Bosons in a Landau level at ν = 1 with V₀, V₂ and V₄ repulsion: bounds in the thermodynamic limit

Bosons are restricted to a Landau level of the infinite plane, at filling ν = 1. Pairs of relative angular momentum m have the energies V₀ = 1, V₂ = 0.4 and V₄ = 0.1, and the others none. The magnetic length is 1. Bound e, the least energy per particle of a translation-invariant state.

Bounds are rounded outwards (lower ones down, upper ones up). Gaps come from the printed numbers.

Uncorrelated bosons have e₀ = 2ν Σ V_m = 3. A condensate with one vortex per cell has e = ν Σ_G u(G) over the reciprocal lattice, with u = Σ V_m L_m(G²) exp(−G²/2) = (3/2 − (6/5) G² + (1/2) G⁴ − (1/15) G⁶ + (1/240) G⁸) exp(−G²/2). Averaged over translations, these bound e from above. Each u is taken at the unrounded G, and r collects the further shells and the rounding.
Triangular, G ≈ 0, 2.69, 4.67, 5.39: 1·[1.5 + 6·0.138 + 6·0.00864 + 6·0.000855 + r] ≤ 2.386, with r ≈ 0.0009.
Square, G ≈ 0, 2.51, 3.54, 5.01: 1·[1.5 + 4·0.158 + 4·0.0691 + 4·0.00311 + r] ≤ 2.424, with r ≈ 0.003.
Centred rectangular of aspect 5.5 (the best of 32 further shapes), G ≈ 0, 1.51, 3.02, 4.22: 1·[1.5 + 2·0.219 + 2·0.109 + 4·0.0244 + r] ≤ 2.308, with r ≈ 0.054.

The pair projector on m has the Fourier transform 4π L_m(q²) exp(−q²/2), with Laguerre's L_m. A positive-definite interaction costs at least its Hartree energy less its self-energy, which for that projector is ν − (−1)^m per particle. Pairs with odd m don't occur, so their energies can be changed freely, and the others can be lowered. So use any pair energies w_m with w_m ≤ V_m for even m and P(x) = Σ w_m L_m(x) ≥ 0 for x = q² ≥ 0. Then e ≥ 2 Σ_odd w_m.
With w₀, …, w₃ = 1, 0.414, 0.292, 0, Σ w_m L_m(x) = 1.706 − 0.998 x + 0.292 x²/2!. An exact root count shows P ≥ 0, with a local minimum of 0.00051 at q ≈ 1.85. So e ≥ 0·1.292 + 2·0.414 ≥ 0.828.
With w₀, …, w₇ = 1, 0.556, 0.39, 0.222, 0.1, 0.026, 0, −0.004, Σ w_m L_m(x) = 2.29 − 2.504 x + 1.832 x²/2! − 0.742 x³/3! + 0.09 x⁴/4! + 0.058 x⁵/5! − 0.028 x⁶/6! + 0.004 x⁷/7!. An exact root count shows P ≥ 0, with local minima of 0.0020 at q ≈ 1.53, 0.041 at q ≈ 3.09 and 2.5 at q ≈ 4.38. So e ≥ 0·1.49 + 2·0.8 ≥ 1.600.

The table gives the best such bound, with w_m to six places, as more m are used, so its rows are separate certificates that can beat the more coarsely rounded working above. It also describes the dual optimum (uncertified): the rings where P = 0, which carry all its structure factor, and its pairs per particle in each channel, which would be 2 without correlations.
m ≤ | e ≥ | gap | first rings, q | pairs, m = 0, 2, … | time
1 | 0.000 | 334% | – | – | 80 ms
3 | 0.828 | 214% | 1.85 | 0.83, 0 | 0.4 s
5 | 1.489 | 118% | 1.53, 3.15 | 1.22, 0.33, 1.34 | 0.2 s
7 | 1.606 | 101% | 1.53, 3.11, 4.51 | 1.28, 0, 3.24, 6.08 | 0.3 s
9 | 1.616 | 100% | 1.53, 3.04, 4.20 | 1.27, 0, 3.45, 5.12 | 0.2 s
13 | 1.617 | 99.9% | 1.53, 3.04, 4.14 | 1.27, 0, 3.47, 5.06 | 0.2 s
21 | 1.618 | 99.7% | 1.53, 3.02, 4.05 | 1.27, 0, 3.49, 5.01 | 0.3 s
33 | 1.618 | 99.7% | 1.53, 3.02, 4.03 | 1.27, 0, 3.47, 5.03 | 1 s
So 1.618 ≤ e ≤ 2.308, with the lower bound from the row m ≤ 21, whose own certificate isn't printed. Gaps are shares of e₀ − 2.308 = 0.692, and include the trial state's error.

Other fillings, with m ≤ 21:
ν | e ≥ | e ≤ | best state tried
2/3 | 0.861 | 1.539 | centred rectangular of aspect 5.5
3/2 | 2.765 | 3.461 | centred rectangular of aspect 5.5
3 | 6.221 | 6.922 | centred rectangular of aspect 5.5
6 | 13.136 | 13.843 | centred rectangular of aspect 5.5
20 | 45.407 | 46.143 | centred rectangular of aspect 5.5